A two-dimensional donor near a hard hyperbolic hollow

Let r₁ and r₂ be the distances from z = −1 and z = 1 on the axis. An electron is kept to r₁ − r₂ > 1.6, with ψ = 0 on the boundary and H = −½∇² − 1/r₂, in effective atomic units. Enclose E, the lowest level that is even in y, in the continuum (y, z) plane.

Bounds are rounded outwards (lower ones down, upper ones up), as are the least and greatest ratios before they are added. Gaps come from the printed numbers.

Removing the wall gives E ≥ −2.

With ξ, η = (r₁ ± r₂)/2 and ψ = f(ξ)g(η), 2r₁r₂(H − ε)ψ/ψ = α(ξ) + β(η), where
  αf = (1 − ξ²)f″ − ξf′ − (2εξ² + 2ξ)f,
  βg = (η² − 1)g″ + ηg′ + (2εη² − 2η)g.
For positive f and g that vanish at the wall, min α + min β ≥ 0 proves E ≥ ε, and max α + max β ≤ 0 proves E ≤ ε, since (H − ε)ψ/ψ then has one sign (Barta). Write ε = −p²/2. Put t = (ξ − 1)/(ξ + 1) in f and η = 1 − 0.2t in g, with derivatives in t from now on. The form f = e^(−pξ)(ξ + 1)^σ u(t), with σ = 1/p − 0.5, keeps α bounded. When a quotient's numerator and denominator are expanded in t^j(1 − t)^(n − j), it is a weighted mean of the ratios of their coefficients.

At p = 0.412:
  21218αu = −(21218t − 42436t² + 21218t³)u″ − (10609 + 4378.736t − 49955t²)u′ − (50538.055808 + 58359t)u,
  u = 4 + 11t + t²,
  α = (−318851.223232 − 901174.709888t − 66867.527808t² − 885t³)/[21218(4 + 11t + t²)],
  with ratios −318851.223232/84872 ≈ −3.757, −1857728.379584/488014 ≈ −3.807, −2825770.61728/742630 ≈ −3.805, −1287778.460928/339488 ≈ −3.793.
  βg = −(10t − t²)g″ − (5 − t)g′ − (2.169744 − 0.4678976t + 0.00678976t²)g, and a finite β needs g″(1) = −(4/9)g′(1),
  g = (1 − t)(89 − 18t + t²) = 89 − 107t + 19t² − t³,
  β = (341.892784 − 61.3017216t − 2.19618944t² + 0.59011328t³ − 0.00678976t⁴)/(89 − 18t + t²),
  with ratios 341.892784/89 ≈ 3.841, 1306.2694144/338 ≈ 3.865, 1865.25534976/481 ≈ 3.878, 1179.8637056/304 ≈ 3.881, 278.97819648/72 ≈ 3.875.
Since −3.81 + 3.84 > 0, E ≥ −0.08488.

At p = 0.407:
  331298αu = −(331298t − 662596t² + 331298t³)u″ − (165649 + 94752.856t − 799755t²)u′ − (797054.031598 + 944649t)u,
  u = 3 + 9t + t²,
  α = (−3882003.094794 − 11854102.988382t − 965413.743598t² − 7735t³)/[331298(3 + 9t + t²)],
  with ratios −3882003.094794/993894 ≈ −3.906, −23500112.272764/5963364 ≈ −3.941, −36319629.004744/9276344 ≈ −3.915, −16709254.826774/4306874 ≈ −3.880.
  βg = −(10t − t²)g″ − (5 − t)g′ − (2.165649 − 0.4662596t + 0.00662596t²)g,
  g = (1 − t)(78 − 16t + t²) = 78 − 94t + 17t² − t³,
  β = (301.079378 − 62.9813672t − 1.14262748t² + 0.57227496t³ − 0.00662596t⁴)/(78 − 16t + t²),
  with ratios 301.079378/78 ≈ 3.860, 1141.3361448/296 ≈ 3.856, 1616.38953892/421 ≈ 3.839, 1013.6604304/266 ≈ 3.811, 237.52103232/63 ≈ 3.770.
Since −3.87 + 3.86 < 0, E ≤ −0.08282.

Polynomials fitted to flatten α and β do better, and are checked exactly. Numerical solutions guide the fits and each ε. The ranges are taken at ε ≈ E, and gaps are relative to the free level's binding 2.
degree | range of α | range of β | lower | upper | relative gap | seconds
2 | 3.1e-4 | 0.88 | −0.087 | −0.069 | 0.0090 | 0.1
3 | 9.4e-6 | 0.017 | −0.08400 | −0.08365 | 1.8e-4 | 0.1
4 | 9.6e-7 | 1.6e-4 | −0.0838348 | −0.0838315 | 1.7e-6 | 0.1
6 | 1.8e-8 | 3.2e-9 | −0.08383317201 | −0.08383317159 | 2.1e-10 | 0.1
α and β approach the separation constants −3.853 and 3.853 (uncertified).

Scaling the wall and both foci together:
nucleus's z | lower | upper
0.7 | −0.0728 | −0.0727
0.9 | −0.0796 | −0.0795
1 | −0.0839 | −0.0838
1.4 | −0.1212 | −0.1211